Heat-bath dynamics of the antiferromagnetic Ising chain in a field

Each site of an infinite chain has a spin + or −. A configuration's weight has a factor 1/3 for each pair of equal neighbours and 2 for each + spin. At rate 1 each site is redrawn given all the others. Bound the generator's gap Δ in equilibrium.

All bounds are rounded outwards (lower ones down, upper ones up). The percentage width comes from the printed bounds, as does the percentage after “at least”, which is rounded down.

Minus the generator is H = Σhᵢ, with projectors hᵢ = 1 − (conditional average over site i). In each context, with a dot for that site, the odds of +:− are
2:9 in +·+
2:1 in +·− −·+
18:1 in −·−

Path coupling gives Δ ≥ κ if a one-site difference between two copies always heals faster, by κ, than it spreads. It spreads to a neighbour at the difference of that neighbour's two flip rates. The worst contexts, one for each net rate:
context | healing rate | spreading rates at offsets −1,1 | net
−+·+− | 1 | 16/57, 16/57 | 25/57
++·+− | 1 | 16/33, 16/57 | 49/209
++·++ | 1 | 16/33, 16/33 | 1/33
So Δ ≥ 1/33.

H² is H plus anticommutators, and only nearby ones can be negative. They obey {hᵢ,hⱼ} ≥ −c(hᵢ + hⱼ), with c the largest canonical correlation below 1 between the two sites, given the rest. The leading cases, one for each nonzero value:
context | joint weights | c²
+··+ | [[4,18], [18,9]] | 288²/(22·27·22·27) = 256/1089
+··− | [[4,2], [18,1]] | 32²/(6·19·22·3) = 256/1881
−··− | [[36,18], [18,1]] | 288²/(54·19·54·19) = 256/3249
So c ≤ 16/33: H² ≥ (1 − 2c)H gives Δ ≥ 1/33.

The transfer matrix on +, − is [[2,3], [6,1]]/3. From 9x² − 9x − 16 = 0 its top eigenvalue is (3 + √73)/6, with left vector (1, 0.6287) and right (1, 1.257). Unrounded, these give P(++) = 0.194, P(+−) = 0.365, P(−+) = 0.365, P(−−) = 0.076.

Upper bounds. A test function Σₓe^(ikx)uₓ gives Δ ≤ f/S, its Dirichlet form over its variance, per site. Below, [w] is 1 where the string w occurs and 0 elsewhere. For u = spin at k = π, f sums probability × rate × |change|² over one direction of each move that contributes: +(−→+)+ 0.302 × 2/11 × 4; +(−→+)− 0.0632 × 2/3 × 4; −(−→+)+ 0.0632 × 2/3 × 4; −(−→+)− 0.0133 × 18/19 × 4. S is the Fourier sum of the covariances at all distances, and both come from unrounded values. The best few distinct bounds from each length of string, with k the best multiple of π/2 or π/3 for each u:
u | mean | covariance at distance 0, 1, … | k | S | f | Δ ≤
spin | 0.117 | 0.986, −0.474, 0.227 | π | 2.81 | 0.607 | 0.217
[++] | 0.194 | 0.156, 0.0296, −0.0142 | 2π/3 | 0.1545 | 0.1392 | 0.901
[+−] | 0.365 | 0.232, −0.133, 0.0640 | π | 0.744 | 0.236 | 0.318
[+−+] | 0.302 | 0.211, −0.0911, 0.0720 | π | 0.6698 | 0.1625 | 0.243
[−+−] | 0.239 | 0.182, −0.0569, 0.0720 | π | 0.572 | 0.186 | 0.326
[+−+−] | 0.197 | 0.158, −0.0389, 0.0677, −0.0389 | π | 0.521 | 0.203 | 0.390
Optimizing u on 2, 3, 4, 7, 9 sites (2, 4, 8, 64, 256 parameters, 0.6 s) gives Δ ≤ 0.2161, 0.214763, 0.214750, 0.214749, 0.214749 at k = π.

Lower bounds. Let εₘ be the least nonzero level of m consecutive terms with the worst fixed boundary. Terms more than 1 apart commute, so their products are ≥ 0, and ‖h‖ ≤ 1. Squaring the block and adding its translates, as Knabe did, then gives Δ ≥ (mεₘ − 1)/(m − 1). Gosset and Mozgunov's weights j(m + 1 − j) on the terms give (75/77)(ε₈ − 1/15) at m = 8. A semidefinite program also finds a γ for which H² − γH splits into positive m-term pieces and positive distant products, so Δ ≥ γ.
m | largest matrix | εₘ ≥ | that boundary | Knabe | Gosset–Mozgunov | unknowns in the program | γ | seconds
2 | 4 | 17/33 | +…+ | 1/33 | 1/33 | 4 | 0.198 | 0.02
3 | 8 | 0.4056 | +…+ | 0.1084 | 11/75 | 24 | 0.2110 | 0.03
4 | 16 | 0.3405 | +…+ | 0.120 | 0.167 | 112 | 0.21434 | 0.05
5 | 32 | 0.3061 | +…+ | 0.132 | 0.178 | 480 | 0.21459 | 0.2
6 | 64 | 0.2829 | +…+ | 0.139 | 0.182 | 1984 | 0.214687 | 2
7 | 128 | 0.2680 | +…+ | 0.146 | 0.184 | – | not run | 0.03
8 | 256 | 0.2572 | +…+ | 0.151 | 0.185 | – | not run | 0.1

So 0.214687 ≤ Δ ≤ 0.214749, a width of 0.029% of the upper bound. The level ε₈ exceeds Δ by at least 19%.